Raising a lower bound a few operators at a time: 7 electrons in 6 orbitals of the radical C=[C]N

The radical C₂H₄N (SMILES C=[C]N, with its heavy atoms numbered from the left). Bond lengths in Å: C1–C2 1.31. We keep 7 electrons in 6 localized ROHF/6-31G orbitals of the doublet, and freeze the other 16. Filled in the mean field: 1 = σ(C1–C2), 2 = p(N), 3 = π(C1–C2). Half filled: 4 = sp(C2). Empty: 5 = π*(C1–C2), 6 = σ*(C1–C2).

Let a_p and b_p remove an up and a down electron from orbital p, and E_pq = a_p†a_q + b_p†b_q. Then H = Σ h_pq E_pq + ½ Σ (pq|rs) (E_pq E_rs − δ_qr E_ps) is defined by these rounded integrals, with h_pq = h_qp and (pq|rs) = (qp|rs) = (rs|pq). Any others are set to zero. That can drop small repulsion integrals, apart from their mean field, which we add to h. With that and the rounding, this H is only a model of the active space. Energies are in millihartree.
h11 = −3650, h22 = −2526, h33 = −2699, h44 = −2682, h55 = −2514, h66 = −2275, h12 = 10, h14 = 37, h16 = 176, h23 = −86, h24 = −148, h25 = 97, h26 = 12, h34 = 53, h35 = 226, h45 = 27, h46 = 18, h56 = −3
(11|11) = 752, (11|22) = 286, (11|33) = 515, (11|44) = 472, (11|55) = 516, (11|66) = 680, (22|22) = 627, (22|33) = 265, (22|44) = 336, (22|55) = 321, (22|66) = 292, (33|33) = 457, (33|44) = 388, (33|55) = 457, (33|66) = 501, (44|44) = 553, (44|55) = 437, (44|66) = 465, (55|55) = 495, (55|66) = 520, (66|66) = 669
(13|13) = 67, (14|14) = 43, (15|15) = 29, (16|16) = 138, (24|24) = 30, (25|25) = 32, (34|34) = 23, (35|35) = 129, (36|36) = 28, (45|45) = 32, (46|46) = 33, (56|56) = 41
(11|14) = −40, (11|16) = −20, (11|24) = 45, (11|25) = −47, (11|35) = −17, (11|46) = −31, (22|16) = −39, (22|23) = 11, (22|24) = −57, (22|25) = 79, (22|26) = −12, (22|34) = −11, (22|35) = −61, (22|45) = −29, (22|46) = 31, (33|14) = −17, (33|24) = 30, (33|25) = −39, (33|35) = 10, (33|45) = 16, (33|46) = −19, (44|14) = 37, (44|16) = −83, (44|23) = 14, (44|24) = 56, (44|25) = −26, (44|34) = −31, (44|35) = −97, (44|45) = −14, (55|16) = −25, (55|24) = 31, (55|25) = −35, (55|35) = −28, (66|14) = −38, (66|24) = 43, (66|25) = −46, (66|46) = −22
(13|15) = −11, (13|45) = −19, (13|56) = 47, (14|16) = −23, (14|35) = −24, (14|46) = −12, (15|34) = −10, (15|36) = 26, (15|45) = 11, (15|56) = −10, (16|23) = −15, (16|24) = −15, (16|34) = 20, (16|35) = 101, (16|45) = 15, (16|46) = −28, (23|35) = −21, (24|25) = −26, (24|35) = −14, (34|35) = 28, (34|45) = −13, (35|45) = 16, (35|46) = −25, (45|56) = −12

E₀ is the lowest energy of this finite-basis H for N↑ = 4 up and N↓ = 3 down electrons. Write u_p = a_p†a_p and d_p = b_p†b_p for the occupations. ⟨H⟩ is linear in the moments, the expectation values of normal-ordered products, which make up the reduced density matrices (RDMs). As H is real, we can take the state to be real, so that a product and its adjoint have the same moment. Minimizing ⟨H⟩ over all values of the moments that meet a chosen set of necessary conditions is a semidefinite program, and gives a lower bound (the variational 2-RDM method, or bootstrap).

The N-representability conditions that we impose are:
- Sum rules: ⟨(N↑ − 4)X⟩ = ⟨(N↓ − 3)X⟩ = 0, where X is 1, a_p†a_q or b_p†b_q.
- Box bounds: a product of occupations has a moment between 0 and 1, and any other moment is within ±0.5.
- ⟨A†A⟩ ≥ 0 for each single operator A that is a product of one or two creators or annihilators.
- The square O†O has ⟨O†O⟩ ≥ 0 for every real combination O of the operators in a chosen basis, so that their moment matrix ⟨A†B⟩ is positive semidefinite. It has a block for each way of changing N↑ and N↓: a†a (with b†b and 1), a†b, b†a, aa, ba, bb, a†a†, a†b†, b†b†, a, b, a† and b†. Complete blocks give the P (pair), Q (hole pair) and G (particle–hole) conditions.

This H is small enough to diagonalize, so we do that first. To make a trial state, we take the main kets of the exact lowest state, and optimize and round their amplitudes. This trial state, which we don't normalize, gives an upper bound. In its kets, pq creates the singlet pair a_p†b_q† + a_q†b_p†, pp creates a_p†b_p†, and a lone p creates a_p†.
ψ = 500|11 22 33 4⟩ − 81|11 22 55 4⟩ + 30|11 22 34 5⟩ + 25|11 22 44 5⟩ − 24|22 33 66 4⟩ + 13|11 22 55 3⟩ − 13|16 22 35 4⟩ − 11|11 33 55 4⟩ + 11|13 22 56 4⟩ − 9|11 22 33 5⟩ − 9|11 33 44 5⟩ + 8|11 22 35 6⟩ − 7|11 22 66 4⟩ − 7|11 23 55 4⟩ − 7|11 35 44 2⟩ + 7|13 22 44 5⟩ − 7|22 33 55 4⟩ − 6|22 33 44 6⟩ − 6|22 33 46 1⟩ − 6|22 33 66 1⟩ + 6|22 55 66 4⟩ + 5|11 22 35 4⟩ + 5|16 22 44 3⟩ + 5|22 33 55 1⟩ − 4|11 24 33 5⟩ − 4|16 22 33 5⟩ − 4|22 35 44 1⟩ − 3|16 33 44 2⟩ − 2|22 34 66 5⟩ − 2|22 44 55 1⟩ + 2|22 44 55 6⟩ − 2|22 44 66 5⟩ + 2|22 46 55 1⟩ + 2|22 55 66 1⟩
Its energy is U ≈ −12220.506, and its correlation energy, counted from its first ket, is 51. The orbitals hold 1.99, 2.00, 1.93, 1.00, 0.07 and 0.01 electrons. By the gap we mean U minus the lower bound, and by a gain or loss a rise or fall of the lower bound. We also solve with complete blocks beforehand, and use that bound and E₀ to judge our progress and decide when to stop.

We start with these operators in the basis:
Complete blocks: a†a, b†a, aa, bb, b†b†
The bound is then −12230.19.

At each step we look for single operators or small groups that would rule out the current minimizer, and shortlist them, mainly by cheap estimates that use ψ. We try each candidate by solving again, and keep the one that raises the bound most per operator. Those that we show or work through are picked afterwards: the winner, and a sample that favours large gains and violations. Choices are made before rounding, and ties or very near ties are broken arbitrarily. Gains, losses and computed bounds follow from the rounded gaps, so a very small gain or loss shows as zero. Moments, matrix entries, weights and other diagnostics are each rounded from unrounded values, so they can disagree in the last digits, or show as zero when small. Numbers are computed in floating point unless they are called proved. Proved bounds are rounded outwards, and the windows between them come from the printed numbers, as do percentages. By the minimizer we mean the optimal moments, taken near their analytic centre if they aren't unique.

The dual solution is a certificate: it writes ⟨H⟩ as the bound plus nonnegative terms, such as weighted squares. A term's slack is its value in ψ, so the slacks add up to the gap and show where the bound, or ψ, falls short. In a tight certificate, an operator's square can therefore have a large weight only if the operator nearly annihilates ψ. A certificate's split into squares isn't unique, so squares that we quote in different places can come from different splits.

Step 1. The gap is 9.68. We try 13 candidates, and show 9.
Slack in each block or other part of the certificate, leaving out any that rounds to zero: single operators 0.5, a†a 8.4, b†a 0.5, bb 0.2, b†b† 0.1.
Terms with most slack, taking at most one from each block: the square of d1 − 0.94 a2†a5 + 0.92 d6 − 4.14 + … with weight 174 has 1.5.
(a) The minimizer has ⟨u2d2⟩ = 0.977 (0.998 in ψ) and ⟨a2†b2†b5a5⟩ = −0.07 (−0.02 in ψ; coefficient 64 in ⟨H⟩, counting every term with this moment). For A = a2†b2† and B = a5†b5†,
⟨A†A⟩ = 1 − ⟨u2⟩ − ⟨d2⟩ + ⟨u2d2⟩ = 0
⟨A†B⟩ = ⟨a2†b2†b5a5⟩ = −0.068, ⟨B†B⟩ = 1 − ⟨u5⟩ − ⟨d5⟩ + ⟨u5d5⟩ = 0.93
So O = A + 0.1B has ⟨O†O⟩ = −0.0043, against 0.0061 in ψ.
Adding a2†b2† and a5†b5† gains 0.87.
(b) The minimizer has ⟨d4⟩ = 0.034 (0.008 in ψ). For A = a4†b4† and B = a1†b4†,
⟨A†A⟩ = 1 − ⟨u4⟩ − ⟨d4⟩ + ⟨u4d4⟩ = 0.0002
⟨A†B⟩ = −⟨a1†a4⟩ + ⟨d4a1†a4⟩ = −0.0065, ⟨B†B⟩ = 1 − ⟨u1⟩ − ⟨d4⟩ + ⟨u1d4⟩ = 0.004
So O = A + 0.7B has ⟨O†O⟩ = −0.0069, against 0.0025 in ψ.
Adding a1†b4† and a4†b4† gains 0.14.
(c) The minimizer has ⟨u5⟩ = 0.061 (0.040 in ψ). For A = a2†a5† and B = a3†a5†,
⟨A†A⟩ = 1 − ⟨u2⟩ − ⟨u5⟩ + ⟨u2u5⟩ = 0
⟨A†B⟩ = −⟨a2†a3⟩ + ⟨u5a2†a3⟩ = −0.0041, ⟨B†B⟩ = 1 − ⟨u3⟩ − ⟨u5⟩ + ⟨u3u5⟩ = 0
So O = A + B has ⟨O†O⟩ = −0.0082, against 0.00065 in ψ.
Adding a2†a5† and a3†a5† gains 0.17.
Gains from other candidates: a1†b4, a3†b5 and a5†b3 → 0.18; a3†b5 and a5†b3 → 0.13; a1†b2†, a2†b2† and a4†b2† → 0.59; a2†b2†, a3†b3† and a5†b5† → 1.09; a2†b2† and a5†b4† → 0.44; a3†b3† and a5†b5† → 0.19.
We keep a2†b2† and a5†b5†. To see why a2†b2† and a5†b5† go together, note that a2†b2†|11 33 55 4⟩ = a5†b5†|11 22 33 4⟩. These kets have amplitudes −11 and 500 in ψ, so they cancel in a2†b2† + 0.022 a5†b5†. Its square averages to 0.00031 in ψ, against 0.00077 for a2†b2† alone. The new certificate has a5†b5† in the square of a2†b2† + 0.04 a5†b5†, with weight 345, and its cross terms with a5†b5† supply 26 of the coefficient 64 of ⟨a2†b2†b5a5⟩ in ⟨H⟩.

Step 2. The gap is 8.81. We try 29 candidates, and show 8.
(a) The minimizer has ⟨u3d5⟩ = 0.015 (0.005 in ψ), ⟨u1d4⟩ = 0.029 (0.007 in ψ), ⟨a1†b3†b4a5⟩ = 0.036 (0.013 in ψ; coefficient −20 in ⟨H⟩), ⟨d3⟩ = 0.95, ⟨d4⟩ = 0.032, ⟨d5⟩ = 0.034, ⟨u5d3⟩ = 0.02, ⟨a1†b5†b4a3⟩ = −0.002 and ⟨a3†b3†b5a5⟩ = −0.164. For O = a3†b5 − 0.5 a1†b4 − 0.2 a5†b3,
⟨O†O⟩ = [⟨d5⟩ − ⟨u3d5⟩] + 0.25[⟨d4⟩ − ⟨u1d4⟩] + 0.04[⟨d3⟩ − ⟨u5d3⟩] + ⟨a1†b5†b4a3⟩ + 0.4⟨a3†b3†b5a5⟩ − 0.2⟨a1†b3†b4a5⟩ = 0.0190 + 0.0008 + 0.0372 − 0.0020 − 0.0656 − 0.0072 = −0.0178, against 0.0019 in ψ.
Adding a1†b4, a3†b5 and a5†b3 gains 0.19.
(b) The minimizer has ⟨u2d2⟩ = 0.982 (0.998 in ψ). For A = a2†b2†, B = a5†b3† and C = a5†b5†,
⟨A†A⟩ = 1 − ⟨u2⟩ − ⟨d2⟩ + ⟨u2d2⟩ = 0.0014
⟨A†B⟩ = ⟨a2†b2†b3a5⟩ = 0.0036, ⟨B†B⟩ = 1 − ⟨u5⟩ − ⟨d3⟩ + ⟨u5d3⟩ = 0.011
⟨A†C⟩ = ⟨a2†b2†b5a5⟩ = −0.036, ⟨B†C⟩ = −⟨b3†b5⟩ + ⟨u5b3†b5⟩ = −0.010, ⟨C†C⟩ = 1 − ⟨u5⟩ − ⟨d5⟩ + ⟨u5d5⟩ = 0.93
So O = A − 0.3B + 0.04C has ⟨O†O⟩ = −0.00092, against 0.0011 in ψ.
Adding a5†b3† gains 0.04.
(c) The minimizer has ⟨u3d3⟩ = 0.928 (0.957 in ψ). For A = a3†b3† and B = a5†b5†,
⟨A†A⟩ = 1 − ⟨u3⟩ − ⟨d3⟩ + ⟨u3d3⟩ = 0.018
⟨A†B⟩ = ⟨a3†b3†b5a5⟩ = −0.164, ⟨B†B⟩ = 1 − ⟨u5⟩ − ⟨d5⟩ + ⟨u5d5⟩ = 0.93
So O = A + 0.2B has ⟨O†O⟩ = −0.010, against 0.0040 in ψ.
Adding a3†b3† gains 0.22.
Gains from other candidates: a2†a5† and a3†a5† → 0.17; a1†b1†, a3†b3† and a4†b4† → 0.53; a1†b2† → 0.03; a4†b4† → 0.01; a5†b4† → 1.00.
We keep a5†b4†, which puts a pair into sp(C2) and π*(C1–C2). Note that a2†b2†|11 33 44 5⟩ = −a5†b4†|11 22 33 4⟩. These kets have amplitudes −9 and 500 in ψ, so they cancel in a2†b2† − 0.018 a5†b4†. Its square averages to 0.00046 in ψ, against 0.00077 for a2†b2† alone. The new certificate has a5†b4† in the square of a2†b2† + 0.04 a5†b5† − 0.03 a5†b4†, with weight 485, and its cross terms with a5†b4† supply −31 of the coefficient −52 of ⟨a2†b2†b4a5⟩ in ⟨H⟩.

Step 3. The gap is 7.81. We try 30 candidates, and show 13.
(a) The minimizer has ⟨u3d3⟩ = 0.929 (0.957 in ψ). For A = a3†b3† and B = a5†b5†,
⟨A†A⟩ = 1 − ⟨u3⟩ − ⟨d3⟩ + ⟨u3d3⟩ = 0.020
⟨A†B⟩ = ⟨a3†b3†b5a5⟩ = −0.164, ⟨B†B⟩ = 1 − ⟨u5⟩ − ⟨d5⟩ + ⟨u5d5⟩ = 0.94
So O = A + 0.2B has ⟨O†O⟩ = −0.0080, against 0.0040 in ψ.
Adding a3†b3† gains 0.30.
(b) The minimizer has ⟨u4d2⟩ = 0.975 (0.993 in ψ) and ⟨u2d2⟩ = 0.987 (0.998 in ψ). For A = a2†b2†, B = a4†b2† and C = a5†b4†,
⟨A†A⟩ = 1 − ⟨u2⟩ − ⟨d2⟩ + ⟨u2d2⟩ = 0.0025
⟨A†B⟩ = −⟨a2†a4⟩ + ⟨d2a2†a4⟩ = 0.0038, ⟨B†B⟩ = 1 − ⟨u4⟩ − ⟨d2⟩ + ⟨u4d2⟩ = 0.0019
⟨A†C⟩ = ⟨a2†b2†b4a5⟩ = 0.030, ⟨B†C⟩ = ⟨a4†b2†b4a5⟩ = −0.019, ⟨C†C⟩ = 1 − ⟨u5⟩ − ⟨d4⟩ + ⟨u5d4⟩ = 0.94
So O = A − B − 0.05C has ⟨O†O⟩ = −0.0058, against 0.0010 in ψ.
Adding a4†b2† gains 0.35.
Gains from other candidates: a1†b4, a3†b5 and a5†b3 → 0.18; a1†a5†, a3†a6† and a4†a5† → 0.25; a1†a5† and a4†a5† → 0.17; a1†b1†, a3†b3† and a4†b4† → 0.65; a1†b1†, a3†b3† and a6†b6† → 0.87; a2†b5† → 0.23; a3†b5† → 0.02; a4†b3† → 0.04; a4†b6† → 0.01; a5†b2† → 0.30; a5†b3† → 0.08.
We keep a4†b2†, which puts a pair into p(N) and sp(C2). Since a4†b2† puts an electron into the nearly full p(N), it nearly annihilates ψ, and its square averages to only 0.0001 there. The new certificate has a4†b2† in the square of a2†b2† − 0.15 a4†b2† + 0.04 a5†b5† − 0.03 a5†b4†, with weight 500.

Step 4. The gap is 7.46. We try 30 candidates, and show 8.
(a) The minimizer has ⟨u3d3⟩ = 0.931 (0.957 in ψ). For A = a3†b3† and B = a5†b5†,
⟨A†A⟩ = 1 − ⟨u3⟩ − ⟨d3⟩ + ⟨u3d3⟩ = 0.021
⟨A†B⟩ = ⟨a3†b3†b5a5⟩ = −0.164, ⟨B†B⟩ = 1 − ⟨u5⟩ − ⟨d5⟩ + ⟨u5d5⟩ = 0.94
So O = A + 0.2B has ⟨O†O⟩ = −0.0070, against 0.0040 in ψ.
Adding a3†b3† gains 0.29.
(b) The minimizer has ⟨u5⟩ = 0.056 (0.040 in ψ) and ⟨d2a2†a5⟩ = 0.001 (0.008 in ψ; coefficient 158 in ⟨H⟩). For A = a5†b2† and B = a2†b2†,
⟨A†A⟩ = 1 − ⟨u5⟩ − ⟨d2⟩ + ⟨u5d2⟩ = 0.0014
⟨A†B⟩ = −⟨a2†a5⟩ + ⟨d2a2†a5⟩ = −0.0037, ⟨B†B⟩ = 1 − ⟨u2⟩ − ⟨d2⟩ + ⟨u2d2⟩ = 0.0022
So O = A + 0.9B has ⟨O†O⟩ = −0.0035, against 0.00088 in ψ.
Adding a5†b2† gains 0.35.
(c) The minimizer has ⟨u3d3⟩ = 0.931 (0.957 in ψ) and ⟨a1†b1†b5a5⟩ = −0.043 (−0.013 in ψ; coefficient 58 in ⟨H⟩). For A = a3†b3†, B = a1†b1†, C = a5†b5† and D = a6†b6†,
⟨A†A⟩ = 1 − ⟨u3⟩ − ⟨d3⟩ + ⟨u3d3⟩ = 0.021
⟨A†B⟩ = ⟨a1†b1†b3a3⟩ = 0.000, ⟨B†B⟩ = 1 − ⟨u1⟩ − ⟨d1⟩ + ⟨u1d1⟩ = 0.005
⟨A†C⟩ = ⟨a3†b3†b5a5⟩ = −0.164, ⟨B†C⟩ = ⟨a1†b1†b5a5⟩ = −0.043, ⟨C†C⟩ = 1 − ⟨u5⟩ − ⟨d5⟩ + ⟨u5d5⟩ = 0.94
⟨A†D⟩ = ⟨a3†b3†b6a6⟩ = −0.039, ⟨B†D⟩ = ⟨a1†b1†b6a6⟩ = −0.07, ⟨C†D⟩ = ⟨a5†b5†b6a6⟩ = 0.00, ⟨D†D⟩ = 1 − ⟨u6⟩ − ⟨d6⟩ + ⟨u6d6⟩ = 0.99
So O = A + 0.7B + 0.2C + 0.1D has ⟨O†O⟩ = −0.024, against 0.0060 in ψ.
Adding a1†b1†, a3†b3† and a6†b6† gains 0.87, and separately they gain 0.02, 0.29 and 0.00.
Gains from other candidates: a1†b4, a3†b5 and a5†b3 → 0.16; a1†b1† → 0.02; a2†b5† → 0.15; a3†b5† → 0.02; a5†b3† → 0.07.
We keep a5†b2†, which puts a pair into p(N) and π*(C1–C2). Since a5†b2† puts an electron into the nearly full p(N), it nearly annihilates ψ, and its square averages to only 0.0003 there. The new certificate has a5†b2† in the square of a2†b2† + 0.18 a5†b2† − 0.18 a4†b2† + 0.04 a5†b5† + …, with weight 585, and its cross terms with a5†b2† supply −37 of the coefficient −58 of ⟨d2a4†a5⟩ in ⟨H⟩.

Step 5. The gap is 7.11. We try 30 candidates, and show 9.
Slack by part: single operators 0.3, a†a 6.0, b†a 0.4, bb 0.2, a†b† 0.1, b†b† 0.1.
Terms with most slack: the square of b1†b6 + 0.98 a1†a6 + 0.77 a3†a5 + 0.71 b3†b5 + … with weight 237 has 0.8; the square of b1†a6 + 0.5 b3†a5 − 0.37 b3†a6 − 0.31 b1†a5 + … with weight 89 has 0.22.
(a) The minimizer has ⟨u5⟩ = 0.053 (0.040 in ψ). For A = a1†a5†, B = a4†a5† and C = a3†a6†,
⟨A†A⟩ = 1 − ⟨u1⟩ − ⟨u5⟩ + ⟨u1u5⟩ = 0.0027
⟨A†B⟩ = −⟨a1†a4⟩ + ⟨u5a1†a4⟩ = −0.0052, ⟨B†B⟩ = 1 − ⟨u4⟩ − ⟨u5⟩ + ⟨u4u5⟩ = 0.002
⟨A†C⟩ = ⟨a1†a5†a6a3⟩ = −0.010, ⟨B†C⟩ = ⟨a3†a6†a5a4⟩ = 0.003, ⟨C†C⟩ = 1 − ⟨u3⟩ − ⟨u6⟩ + ⟨u3u6⟩ = 0.03
So O = A + 0.9B + 0.2C has ⟨O†O⟩ = −0.0068, against 0.0012 in ψ.
Adding a1†a5†, a3†a6† and a4†a5† gains 0.23.
(b) The minimizer has ⟨u3d3⟩ = 0.935 (0.957 in ψ) and ⟨a1†b1†b5a5⟩ = −0.042 (−0.013 in ψ; coefficient 58 in ⟨H⟩). For A = a3†b3†, B = a1†b1†, C = a5†b5† and D = a6†b6†,
⟨A†A⟩ = 1 − ⟨u3⟩ − ⟨d3⟩ + ⟨u3d3⟩ = 0.023
⟨A†B⟩ = ⟨a1†b1†b3a3⟩ = 0.000, ⟨B†B⟩ = 1 − ⟨u1⟩ − ⟨d1⟩ + ⟨u1d1⟩ = 0.005
⟨A†C⟩ = ⟨a3†b3†b5a5⟩ = −0.164, ⟨B†C⟩ = ⟨a1†b1†b5a5⟩ = −0.042, ⟨C†C⟩ = 1 − ⟨u5⟩ − ⟨d5⟩ + ⟨u5d5⟩ = 0.94
⟨A†D⟩ = ⟨a3†b3†b6a6⟩ = −0.038, ⟨B†D⟩ = ⟨a1†b1†b6a6⟩ = −0.07, ⟨C†D⟩ = ⟨a5†b5†b6a6⟩ = 0.00, ⟨D†D⟩ = 1 − ⟨u6⟩ − ⟨d6⟩ + ⟨u6d6⟩ = 0.99
So O = A + 0.8B + 0.2C + 0.1D has ⟨O†O⟩ = −0.024, against 0.0055 in ψ.
Adding a1†b1†, a3†b3† and a6†b6† gains 0.79, and separately they gain 0.02, 0.24 and 0.00.
Gains from other candidates: a1†a5† and a4†a5† → 0.14; a1†b1† → 0.02; a2†b5† → 0.08; a2†b6† → 0.01; a3†b3† → 0.24; a3†b5† → 0.02; a4†b3† → 0.01.
We keep a1†b1†, a3†b3† and a6†b6†. Note that a1†b1†|22 33 66 4⟩ = a6†b6†|11 22 33 4⟩. These kets have amplitudes −24 and 500 in ψ, so they cancel in a1†b1† + 0.048 a6†b6†. Its square averages to 0.00037 in ψ, against 0.0027 for a1†b1† alone. The new certificate has a6†b6† in the square of a1†b1† + 0.93 a3†b3† + 0.18 a5†b5† + 0.09 a6†b6† + …, with weight 52, and its cross terms with a6†b6† supply 9.1 of the coefficient 56 of ⟨a3†b3†b6a6⟩ in ⟨H⟩.

Step 6. The gap is 6.32. We try 30 candidates, and show 7.
The off-diagonal moments that lower the minimizer's energy most, relative to ψ, are ⟨a1†b1†b6a6⟩ = −0.066 (−0.048 in ψ; coefficient 276 in ⟨H⟩), ⟨b2†b4⟩ = 0.013 (0.000 in ψ; coefficient −296 in ⟨H⟩) and ⟨u2b2†b4⟩ = 0.014 (0.000 in ψ; coefficient −114 in ⟨H⟩).
Gains from some candidates: a1†b1 and a6†b6 → 0.06; a1†a6† and a3†a5† → 0.17; a2†b4† → 0.08; a3†b4† → 0.00; a4†b1† → 0.08; a4†b3† → 0.02; a4†b4† → 0.19.
A larger group can help where its members can't. So when progress is slow, we may also add many of a block's operators at once, and repeatedly drop those that the certificate needs least. Of the groups along the way that are small enough for one step (never over 14) and keep over 15% of the gain that the pruning starts with, we take the one that gains most per operator. Blocks that are hardly violated or lack fewer than four operators are left out. A dash means that the operators added gain too little to be worth pruning, or that pruning left no such group.
block | lowest eigenvalue if complete | missing operators | gain from all | group left by pruning | its gain | per operator
a†b | −0.015 | 36 | 2.15 | a1†b1, a1†b6, a2†b2, a2†b4, a2†b5, a3†b3, a3†b5, a4†b4, a4†b5, a5†b2, a5†b3, a5†b5, a6†b1, a6†b6 | 0.92 | 0.066
ba | −0.0093 | 36 | 0.51 | b1a1, b3a3, b4a4, b5a5, b6a6 | 0.19 | 0.038
a†a† | −0.0034 | 15 | 0.76 | a1†a5†, a1†a6†, a2†a5†, a3†a5†, a3†a6†, a4†a5† | 0.63 | 0.11
a†b† | −0.011 | 28 | 1.51 | a2†b4†, a4†b4† | 0.33 | 0.17
We keep a4†b4†, which puts a pair into sp(C2).

Step 7. The gap is 6.13. We try 48 candidates, and show 5.
Gains from some candidates: a1†b1 and a6†b6 → 0.06; a1†a6† and a3†a5† → 0.17; a2†b4† → 0.14; a2†b5† → 0.06; a4†b1† → 0.07.
We again try pruning whole blocks.
block | lowest eigenvalue if complete | missing operators | gain from all | group left by pruning | its gain | per operator
a†b | −0.016 | 36 | 2.07 | a1†b1, a1†b6, a2†b2, a2†b4, a2†b5, a3†b3, a3†b5, a4†b4, a4†b5, a5†b2, a5†b3, a5†b5, a6†b1, a6†b6 | 0.91 | 0.065
ba | −0.0074 | 36 | 0.48 | b1a1, b3a3, b5a5, b6a6 | 0.12 | 0.030
a†a† | −0.0028 | 15 | 0.71 | a1†a5†, a1†a6†, a2†a5†, a3†a5†, a3†a6†, a4†a5† | 0.57 | 0.10
a†b† | −0.0091 | 27 | 1.32 | a2†b4†, a2†b5† | 0.30 | 0.15
We keep a2†b4† and a2†b5†.

Step 8. The gap is 5.83. We try 48 candidates, and show 7.
Gains from some candidates: a1†b1 and a6†b6 → 0.06; a1†a6†, a2†a5† and a3†a5† → 0.27; a1†a6† and a3†a5† → 0.18; a1†b4† and a1†b6† → 0.12; a1†b4†, a1†b6† and a3†b5† → 0.14; a1†b6† → 0.04; a4†b5† → 0.09.
We again try pruning whole blocks.
block | lowest eigenvalue if complete | missing operators | gain from all | group left by pruning | its gain | per operator
a†b | −0.015 | 36 | 1.91 | a1†b1, a1†b6, a3†b3, a3†b5, a4†b4, a5†b3, a5†b5, a6†b1, a6†b6 | 0.68 | 0.076
ba | −0.0072 | 36 | 0.52 | b1a1, b3a3, b5a5, b6a6 | 0.13 | 0.033
a†a† | −0.0028 | 15 | 0.66 | a1†a6†, a3†a5† | 0.18 | 0.090
a†b† | −0.0083 | 25 | 1.02 | a1†b4†, a1†b6†, a3†b4†, a4†b1†, a4†b3†, a5†b3†, a6†b1† | 0.45 | 0.064
We keep a1†a6†, a2†a5† and a3†a5†.

Step 9. The gap is 5.56. We try 48 candidates, and show 8.
(a) The minimizer has ⟨a4†b1†b5a5⟩ = −0.032 (−0.009 in ψ; coefficient 22 in ⟨H⟩) and ⟨u4d1⟩ = 0.984 (0.988 in ψ). For A = a4†b1†, B = a3†b3† and C = a5†b5†,
⟨A†A⟩ = 1 − ⟨u4⟩ − ⟨d1⟩ + ⟨u4d1⟩ = 0.0019
⟨A†B⟩ = ⟨a3†b3†b1a4⟩ = 0.0004, ⟨B†B⟩ = 1 − ⟨u3⟩ − ⟨d3⟩ + ⟨u3d3⟩ = 0.033
⟨A†C⟩ = ⟨a4†b1†b5a5⟩ = −0.032, ⟨B†C⟩ = ⟨a3†b3†b5a5⟩ = −0.161, ⟨C†C⟩ = 1 − ⟨u5⟩ − ⟨d5⟩ + ⟨u5d5⟩ = 0.95
So O = A + 0.6B + 0.14C has ⟨O†O⟩ = −0.0031, against 0.0022 in ψ.
Adding a4†b1† gains 0.09.
(b) The minimizer has ⟨a1†b3†b4a5⟩ = 0.042 (0.013 in ψ; coefficient −20 in ⟨H⟩) and ⟨u1d4⟩ = 0.014 (0.007 in ψ). For A = a1†b4, B = a3†b5 and C = a5†b3,
⟨A†A⟩ = ⟨d4⟩ − ⟨u1d4⟩ = 0.002
⟨A†B⟩ = −⟨a1†b5†b4a3⟩ = −0.0009, ⟨B†B⟩ = ⟨d5⟩ − ⟨u3d5⟩ = 0.029
⟨A†C⟩ = −⟨a1†b3†b4a5⟩ = −0.042, ⟨B†C⟩ = −⟨a3†b3†b5a5⟩ = 0.161, ⟨C†C⟩ = ⟨d3⟩ − ⟨u5d3⟩ = 0.95
So O = A − 0.9B + 0.2C has ⟨O†O⟩ = −0.010, against 0.0028 in ψ.
Adding a1†b4, a3†b5 and a5†b3 gains 0.04.
(c) The minimizer has ⟨d4⟩ = 0.017 (0.008 in ψ) and ⟨a1†b6†b4a4⟩ = 0.0030 (−0.0002 in ψ; coefficient −24 in ⟨H⟩). For A = a4†b4† and B = a1†b6†,
⟨A†A⟩ = 1 − ⟨u4⟩ − ⟨d4⟩ + ⟨u4d4⟩ = 0.0007
⟨A†B⟩ = ⟨a1†b6†b4a4⟩ = 0.0030, ⟨B†B⟩ = 1 − ⟨u1⟩ − ⟨d6⟩ + ⟨u1d6⟩ = 0.0023
So O = A − 0.8B has ⟨O†O⟩ = −0.0026, against 0.0043 in ψ.
Adding a1†b6† gains 0.04.
Gains from other candidates: a1†b1 and a6†b6 → 0.04; b3a3, b5a5 and b4a6 → 0.01; a1†a5†, a3†a6† and a4†a5† → 0.24; a1†a5† and a4†a5† → 0.11; a3†b4† → 0.03.
We keep a4†b1†, which puts a pair into σ(C1–C2) and sp(C2). The new certificate has a4†b1† in the square of a3†b3† + 0.86 a1†b1† + 0.61 a4†b1† + 0.21 a5†b5† + …, with weight 29, and its cross terms with a4†b1† supply 7.3 of the coefficient 22 of ⟨a4†b1†b5a5⟩ in ⟨H⟩.

Step 10. The gap is 5.47. We try 48 candidates, and show 6.
Gains from some candidates: a3†b3, a3†b4 and a4†b5 → 0.02; b3a3, b5a5 and b4a6 → 0.01; a1†a5† → 0.02; a1†b4† and a1†b6† → 0.12; a3†b5† → 0.03; a4†b5† → 0.08.
We again try pruning whole blocks.
block | lowest eigenvalue if complete | missing operators | gain from all | group left by pruning | its gain | per operator
a†b | −0.015 | 36 | 1.63 | a1†b1, a1†b4, a1†b6, a3†b3, a3†b5, a4†b4, a5†b3, a5†b5, a6†b1, a6†b6 | 0.69 | 0.069
ba | −0.0069 | 36 | 0.43 | b1a1, b6a1, b3a3, b5a3, b3a4, b4a4, b5a4, b6a4, b5a5, b1a6, b6a6 | 0.23 | 0.021
a†a† | −0.0029 | 12 | 0.37 | a1†a5†, a3†a6†, a4†a5† | 0.23 | 0.077
a†b† | −0.0085 | 24 | 0.88 | a1†b4†, a1†b6†, a3†b4†, a4†b3†, a6†b1† | 0.28 | 0.056
We keep a4†b5†, which puts a pair into sp(C2) and π*(C1–C2).

With 16 operators added, the bound is −12225.90 and the gap is 5.39. We stop here, after trying two more steps and undoing them, because they gain little per operator. The first one's best candidate, a1†a5†, a3†a6† and a4†a5†, would gain 0.22, which is only 0.073 per operator. Adding many operators at once and pruning them gives no better small group.

Gains from completing one block: a†b → 1.58; ba → 0.43; a†a† → 0.37; a†b† → 0.80.
Completing every block, which gives all of P, Q and G, would leave a gap of 2.635. Adding the T1 and T2 conditions as well, ⟨O†O + OO†⟩ ≥ 0 for every cubic O, would leave 0.394.

To see which of the first 9 choices still matter, we take each out of the final basis in turn:
operators | gain when added | loss if removed now
a2†b2†, a5†b5† | 0.87 | 3.25
a5†b4† | 1.00 | 0.70
a4†b2† | 0.35 | 0.26
a5†b2† | 0.35 | 0.10
a1†b1†, a3†b3†, a6†b6† | 0.79 | 0.88
a4†b4† | 0.19 | 0.22
a2†b4†, a2†b5† | 0.30 | 0.27
a1†a6†, a2†a5†, a3†a5† | 0.27 | 0.28
a4†b1† | 0.09 | 0.09

The sum-of-squares certificate for the conditions that we chose, rounded to rational numbers and verified in exact arithmetic, proves E₀ ≥ −12225.90. These are some of its main squares:
weight | operator | slack
810 | a1†a6 + 0.23 b1†b6 + 0.22 a3†a5 − 0.12 + … | 0.4
756 | b1†b6 + 0.23 b3†b5 + 0.09 d1 − 0.12 + … | 0.3
338 | a5†a6 + 0.31 a3†a1 + 0.19 b1†b3 + 0.17 b3†b1 + … | 0.6
248 | d1 + 0.84 d6 + 0.55 u6 − 1.81 + … | 0.3
231 | a3†a5 + 0.36 b3†b5 + 0.18 d3 + 0.17 b5†b3 + … | 0.4
127 | b1†a6 + 0.41 b3†a5 + 0.17 b6†a6 − 0.11 b1†a4 + … | 0.1
Note that d1|11 22 33 4⟩ = |11 22 33 4⟩. So this ket of ψ is annihilated by d1 − 1. Its square averages to 0.007 in ψ, against 1.0 for d1 alone.

With the trial state, we have proved −12225.90 ≤ E₀ ≤ −12220.50, a window of 5.40, or 11% of ψ's correlation energy. Our earlier diagonalization gave E₀ ≈ −12220.86, so the lower bound is off by 5.04 and the upper by 0.36.